Two-electron density-matrix bounds for NF₂⁻ with N–F at 2.9 Å, (12e, 8o)

The model geometry is C2v, with these bond lengths in Å: each N–F 1.47. Angle: F1–N–F2 100°. From there N–F1 and N–F2 are set to 2.9 Å, the pieces moving rigidly. H is the Coulomb Hamiltonian of 12 electrons in the 8 natural orbitals of a ¹A₁ CASSCF/cc-pVDZ solution, with 7 inner orbitals (3 a₁, 1 a₂, 1 b₁, 2 b₂) kept full. This finite model is defined by its integrals in double precision, and its lower bounds say nothing about the continuum.

Orbitals (C2v labels; main atomic weights):
1 (b₂): nonbonding; F 2p 100%
2 (a₁): nonbonding; F 2p 99%
3 (b₁): N 2pπ
4 (a₁): N 2s
5 (b₂): σ(N–F); F 2p 62%, N 2p 37%
6 (a₁): σ(N–F); F 2p 60%, N 2p 39%
7 (a₁): σ*(N–F); N 2p 59%, F 2p 39%
8 (b₂): σ*(N–F); N 2p 60%, F 2p 38%

The determinant Φ with occupations |22222200⟩ lies at −252.6600 hartree. E is H's lowest singlet eigenvalue, in millihartree (mEh) from there, and −E will be called the correlation energy. How closely does each positivity condition bound E, and what does it forbid?

Energy bounds are rounded outwards (lower ones down, upper ones up). The gaps and percentages that follow come from the printed numbers, and are rounded down where marked ≥.

⟨H⟩ is linear in the one- and two-electron density matrices (the moments), so its minimum under conditions that every state obeys is a lower bound, here certified in interval arithmetic. The minimizing moments are called the optimum. With annihilators a, occupations n = a†a and their total N, ⟨B†B⟩ ≥ 0 for any linear combination B of monomials aa (D), a†a† (Q) or a†a (G). For aaa (T1) or a†aa (T2), the three-electron terms cancel in ⟨B†B + BB†⟩ ≥ 0. The moments are spin-invariant, and obey the sum rules ⟨X(N − 12)⟩ = ⟨XS_z⟩ = 0 for X = 1 or a†a. So the 12 electrons form 21 singlet and 45 triplet pairs, and the 4 holes 3 and 3. The 403 distinct moments fill blocks of these sizes.
operators | A₁ | A₂ | B₁ | B₂
D, Q, spin 0 | 17 | 3 | 4 | 12
D, Q, spin 1 | 9 | 3 | 4 | 12
G, spin 0 | 26 | 6 | 8 | 24
G, spin 1 | 26 | 6 | 8 | 24
T1, spin 1/2 | 60 | 24 | 25 | 59
T1, spin 3/2 | 16 | 12 | 9 | 19
T2, spin 1/2 | 184 | 72 | 76 | 180
T2, spin 3/2 | 76 | 36 | 34 | 78

H couples Φ by V = 304 mEh to a function with occupations |22221111⟩ that lies Δ = 548 above it, so those two alone reach about Δ/2 − √(V² + Δ²/4) = −135. Full CI (120 ¹A₁ functions) gives a state Ψ with the leading weights |22222200⟩ 0.465, |22221111⟩ 0.204, |22222020⟩ 0.137, |22220202⟩ 0.116, |22220022⟩ 0.062, |22222002⟩ 0.0059 and occupations 2.000, 2.000, 1.997, 1.997, 1.427, 1.384, 0.618, 0.577. With such a weight, Φ may lie well above the Hartree–Fock determinant, which would make relative gaps look smaller. Another singlet lies only about 8.5 mEh higher, so an optimum may resemble a mixture of states more than Ψ. Ψ proves E ≤ −373.06 and is numerically exact, so a lower bound's gap to that is its own slack. Among cheaper upper bounds, CISD (38 functions) gives −318 and CISDT (83 functions) gives −339.

In the ladder, Pauli caps each spin orbital at one electron. An eigenvalue is the least value of a condition's mean square over B with coefficients of norm 1, and the last column has those below −10⁻⁵ of the next two conditions, at each optimum.
conditions | E ≥ | gap | gap over −E | seconds | eigenvalues
D | −12370 | 11996.94 | 3216% | 0.07 | Q −4.4, G −19
D+Pauli | −11526 | 11152.94 | 2990% | 0.08 | Q −1.0, G −10
DQ | −682 | 308.94 | 83% | 0.1 | G −0.95, T1 −0.34
DG | −642 | 268.94 | 72% | 0.2 | Q −0.31, T1 −0.056
DQG | −386.76 | 13.70 | 3.7% | 0.2 | T1 −0.058, T2 −0.10
DQG+T1 | −384.53 | 11.47 | 3.1% | 0.5 | T2 −0.043
DQG+T2 | −375.35 | 2.29 | 0.61% | 2.9 | –
DQG+T1+T2 | −375.35 | 2.29 | 0.61% | 3.2 | –

D alone lets orbital 4 [N 2s] hold 5.22 electrons, and Pauli closes 7.0% of the D gap.

The D+Pauli optimum violates Q, for example on orbital 1 [nonbonding]. For B = a†₁↑a†₁↓, B†B = (1−n₁↑)(1−n₁↓) = 1 − n₁↑ − n₁↓ + n₁↑n₁↓ has the rounded mean 0.000 in Ψ, but −0.999 in that optimum. In all, Q closes 97% of the D+Pauli gap. Imposing this inequality alone gives E ≥ −11508, or 0.2% of the gain from Q.

The DQ optimum violates G, for example on orbitals 7, 8 [σ*(N–F)]. Take B₁ = a†₈↓a₇↓ and B₂ = a†₇↑a₈↑.
rounded mean of | Ψ | DQ
B₁†B₁ = n₇↓(1−n₈↓) = n₇↓ − n₇↓n₈↓ | 0.240 | 0.041
B₂†B₂ = (1−n₇↑)n₈↑ = n₈↑ − n₇↑n₈↑ | 0.219 | 0.033
B₁†B₂ = a†₇↓a₈↓a†₇↑a₈↑ = a†₇↑a†₇↓a₈↓a₈↑ | 0.055 | −0.687
In the last column the cross term's size exceeds the Cauchy–Schwarz limit √(0.041×0.033) = 0.037. For B = B₁ + B₂, ⟨B†B⟩ = 0.041 + 0.033 − 2×0.687 = −1.300, against 0.569 in Ψ. In all, G closes 96% of the DQ gap. Imposing this 2×2 block alone gives E ≥ −677, or 1.7% of the gain from G. All of G on these 2 orbitals gives E ≥ −676, or 2.0% of that gain.

Q closes 95% of the DG gap. Its eigenvalue −0.31 at that optimum belongs to B = 0.58 a†₄↑a†₄↓ + 0.39 a†₈↑a†₈↓ + 0.39 a†₇↑a†₇↓ + 0.32 a†₆↑a†₆↓ + 0.30 a†₅↑a†₅↓ + …

The DQG optimum violates T1, for example on orbitals 5 [σ(N–F)] and 7, 8 [σ*(N–F)]. Take B₁ = a₇↓a₇↑a₅↑ and B₂ = a₈↓a₈↑a₅↑ (braces are anticommutators).
rounded mean of | Ψ | DQG
{B₁†, B₁} = n₅↑n₇↑n₇↓ + (1−n₅↑)(1−n₇↑)(1−n₇↓) = 1 − n₅↑ − n₇↑ − n₇↓ + n₅↑n₇↑ + n₅↑n₇↓ + n₇↑n₇↓ | 0.255 | 0.220
{B₂†, B₂} = n₅↑n₈↑n₈↓ + (1−n₅↑)(1−n₈↑)(1−n₈↓) | 0.013 | −0.007
{B₁†, B₂} = [n₅↑ + (1−n₅↑)]a†₇↑a†₇↓a₈↓a₈↑ = a†₇↑a†₇↓a₈↓a₈↑ | 0.055 | 0.081
The last column's −0.007 for B₂ is already impossible, and the cross term makes it worse. For B = B₁ − 2B₂, ⟨B†B + BB†⟩ = 0.220 − 4×0.007 − 4×0.081 = −0.132, against 0.087 in Ψ. In all, T1 closes 16% of the DQG gap. Imposing this 2×2 block alone gives E ≥ −386.46, or 13% of the gain from T1. All of T1 on these 3 orbitals gives E ≥ −386.46, or 13% of that gain.

The DQG optimum violates T2, for example on orbitals 6 [σ(N–F)] and 7, 8 [σ*(N–F)]. Take B₁ = a†₇↓a₈↑a₆↑ and B₂ = a†₈↓a₇↑a₆↑.
rounded mean of | Ψ | DQG
{B₁†, B₁} = n₆↑(1−n₇↓)n₈↑ + (1−n₆↑)n₇↓(1−n₈↑) = n₇↓ − n₆↑n₇↓ + n₆↑n₈↑ − n₇↓n₈↑ | 0.254 | 0.217
{B₂†, B₂} = n₆↑n₇↑(1−n₈↓) + (1−n₆↑)(1−n₇↑)n₈↓ | 0.013 | −0.009
{B₁†, B₂} = −[n₆↑ + (1−n₆↑)]a†₈↑a†₈↓a₇↓a₇↑ = −a†₈↑a†₈↓a₇↓a₇↑ | −0.055 | −0.081
The last column's −0.009 for B₂ is already impossible, and the cross term makes it worse. For B = B₁ + 2B₂, ⟨B†B + BB†⟩ = 0.217 − 4×0.009 − 4×0.081 = −0.143, against 0.086 in Ψ. In all, T2 closes 83% of the DQG gap. Imposing this 2×2 block alone gives E ≥ −386.52, or 2.1% of the gain from T2. All of T2 on these 3 orbitals gives E ≥ −385.67, or 9.6% of that gain.

The DQG+T1 optimum violates T2, for example on orbitals 5 [σ(N–F)] and 7, 8 [σ*(N–F)]. Take B₁ = a†₈↓a₇↑a₅↑ and B₂ = a†₇↓a₈↑a₅↑.
rounded mean of | Ψ | DQG+T1
{B₁†, B₁} = n₅↑n₇↑(1−n₈↓) + (1−n₅↑)(1−n₇↑)n₈↓ = n₈↓ + n₅↑n₇↑ − n₅↑n₈↓ − n₇↑n₈↓ | 0.254 | 0.240
{B₂†, B₂} = n₅↑(1−n₇↓)n₈↑ + (1−n₅↑)n₇↓(1−n₈↑) | 0.013 | 0.012
{B₁†, B₂} = −[n₅↑ + (1−n₅↑)]a†₇↑a†₇↓a₈↓a₈↑ = −a†₇↑a†₇↓a₈↓a₈↑ | −0.055 | −0.072
In the last column the cross term's size exceeds the Cauchy–Schwarz limit √(0.240×0.012) = 0.054. For B = B₁ + 3B₂, ⟨B†B + BB†⟩ = 0.240 + 9×0.012 − 6×0.072 = −0.084, against 0.041 in Ψ. In all, T2 closes 80% of the DQG+T1 gap. Imposing this 2×2 block alone gives E ≥ −384.49, or 0.4% of the gain from T2. All of T2 on these 3 orbitals gives E ≥ −384.25, or 3.1% of that gain.

The optima's moments, here and above, are uncertified. In this selection, n with no arrow counts both spins, and S is an orbital's spin.
rounded mean of | Ψ | DQG+T1+T2 | DQG+T1 | DQG | DQ
n₁ | 2.000 | 1.997 | 1.971 | 1.999 | 1.650
n₂ | 2.000 | 1.997 | 1.972 | 1.999 | 1.949
n₃ | 1.997 | 1.970 | 1.860 | 1.863 | 1.718
n₄ | 1.997 | 1.997 | 1.997 | 1.998 | 1.994
n₅ | 1.427 | 1.434 | 1.499 | 1.482 | 1.337
n₆ | 1.384 | 1.408 | 1.471 | 1.452 | 1.354
n₇ | 0.618 | 0.614 | 0.633 | 0.618 | 1.007
n₈ | 0.577 | 0.583 | 0.598 | 0.589 | 0.991
a†₇↑a†₇↓a₆↓a₆↑ | −0.338 | −0.325 | −0.306 | −0.322 | −0.552
a†₈↑a†₈↓a₅↓a₅↑ | −0.325 | −0.316 | −0.298 | −0.315 | −0.557
a†₈↑a†₈↓a₆↓a₆↑ | −0.072 | −0.064 | −0.087 | −0.109 | 0.549
S₅·S₆ | −0.135 | −0.133 | −0.139 | −0.099 | 0.222
S₇·S₈ | −0.135 | −0.133 | −0.150 | −0.190 | 0.345

So −375.35 ≤ E ≤ −373.06. CISD provably holds at least 318/386.76 ≥ 82.2% of the correlation energy by DQG, and 318/375.35 ≥ 84.7% by DQG+T1+T2.